Consistent marginals for a spin-½ Heisenberg strip with three sites, one triangle and one hexagon per cell

Each cell n ∈ ℤ has spins aₙ, bₙ and cₙ of length ½ (ħ = 1), and

H = Σₙ [−2 (aₙ·bₙ + aₙ·aₙ₊₁ + aₙ·bₙ₊₁) + bₙ·cₙ₊₁ + cₙ·aₙ₊₂].

Bound the ground-state energy per cell, e, by requiring a cluster's density matrix to look translation invariant.

Gaps and percentages come from the printed, rounded numbers, unless stated otherwise.

On the consecutive sites c₁, a₂, b₂, c₂, a₃, b₃, c₃ (written c₁…c₃), sharing each term equally among its copies gives

K = −a₂·b₂ − a₃·b₃ − 2 (a₂·a₃ + a₂·b₃) + b₂·c₃ + c₁·a₃,

whose translates add up to H. The sectors of K begin at −2.5932 for total spin ½ (14 multiplets), −2.5932 for 3/2 (14), −1.859 for 5/2 (6) and −1 for 7/2 (1). So e ≥ −2.594 (bounds are verified and rounded outwards). Averaged over translations, the true state has the same reduced density matrix (marginal) on c₁…c₂ and c₂…c₃, and minimizing ⟨K⟩ under that condition raises the bound to −2.489. To see what matters, each row below requires one more operator to have the same mean on all its copies in the cluster. Each was picked for its gain and simplicity, from up to 13 tried at that step.

operator | copies' means in the previous optimal density matrix | e ≥ | part of the full gain so far | lost if only this row is dropped (from unrounded values)
aₙ·bₙ | 0.155, 0.223 | −2.569 | 24% | 7%
cₙ·aₙ₊₁ | −0.30, −0.07 | −2.567 | 26% | 75%
aₙ·cₙ | −0.42, −0.14 | −2.514 | 76% | 20%
cₙ·cₙ₊₁ | 0.19, 0.09 | −2.492 | 97% | 21%
cₙ·bₙ₊₁ | −0.190, −0.237 | −2.490 | 99% | 2%

The multipliers of these conditions add terms that cancel between translates. Rounded, they give the certificate

K′ = −1.5 a₂·b₂ − 0.5 a₃·b₃ − 2 a₂·a₃ − 2 a₂·b₃ + b₂·c₃ + c₁·a₃ − 0.7 c₁·a₂ + 0.7 c₂·a₃ − 0.3 a₂·c₂ + 0.3 a₃·c₃ + 0.4 c₁·c₂ − 0.4 c₂·c₃ + 0.1 c₁·b₂ − 0.1 c₂·b₃.

The sectors of K′ begin at −2.491 for total spin ½, −2.490 for 3/2, −1.940 for 5/2 and −1 for 7/2. So e ≥ −2.491. The last row's −2.490 uses the multipliers before rounding, and the full −2.489 uses all the conditions, in separate certificates.

Matrix-product states of bond dimension χ give e ≤ −2.053 (χ = 2), −2.149 (χ = 4), −2.184 (χ = 8), −2.195 (χ = 16) and −2.198 (χ = 32). The best product state found has −2.000, so the correlation energy is about 0.198. The table's three lower bounds impose no condition, equal means for the terms of H, and equal marginals. The gap from the third to −2.198 is given relative to the correlation energy.

best cluster tried of each length | states | no condition | terms of H | marginals | gap | time
c₁…c₃ | 128 | −2.594 | −2.569 | −2.489 | 147% | 0.05 s
c₁…a₄ | 256 | −2.583 | −2.531 | −2.474 | 139% | 0.06 s
b₁…a₄ | 512 | −2.437 | −2.399 | −2.334 | 69% | 0.1 s
a₁…a₄ | 1024 | −2.389 | −2.332 | −2.305 | 54% | 0.3 s
c₁…a₅ | 2048 | −2.364 | −2.326 | −2.291 | 47% | 1 s
a₁…c₄ | 4096 | −2.358 | −2.318 | −2.283 | 43% | 7 s

Hence −2.283 ≤ e ≤ −2.198. The lower bound comes from the marginals on a₁…c₄, by a separate certificate that is not printed. On a₁…c₄, operators outside H close 29% of the gap left at −2.318.

uncertified mean (a selection) | optimum on 7 spins | on 12 | trial state
aₙ·bₙ | 0.209 | 0.226 | 0.232
aₙ·aₙ₊₁ | 0.200 | 0.232 | 0.237
aₙ·bₙ₊₁ | 0.245 | 0.246 | 0.231
bₙ·cₙ₊₁ | −0.604 | −0.477 | −0.445
cₙ·aₙ₊₂ | −0.576 | −0.396 | −0.354
cₙ·aₙ₊₁ | −0.252 | −0.229 | −0.241
aₙ·cₙ | −0.201 | −0.206 | −0.223
cₙ·cₙ₊₁ | 0.165 | 0.189 | 0.199

The optimum has entropy 2.25 bits on c₁…c₃ but 3.19 on c₁…c₂, a drop that no translation-invariant state can have. On a₁…c₄ the drop is 0.97 bits.

With coefficient g on O = bₙ·cₙ₊₁ + cₙ·aₙ₊₂, equal marginals within a₁…a₄ and freshly optimized trial states with χ ≤ 16 give:

g | e ≥ | e ≤ | product state | gap | ⟨O⟩ at the optimum | in the trial state
0.25 | −1.677 | −1.649 | −1.625 | 117% | −0.756 | −0.643
0.5 | −1.874 | −1.818 | −1.750 | 82% | −0.822 | −0.708
1 | −2.305 | −2.195 | −2.000 | 56% | −0.892 | −0.796
1.5 | −2.760 | −2.608 | −2.250 | 42% | −0.925 | −0.852
2 | −3.228 | −3.044 | −2.500 | 34% | −0.944 | −0.889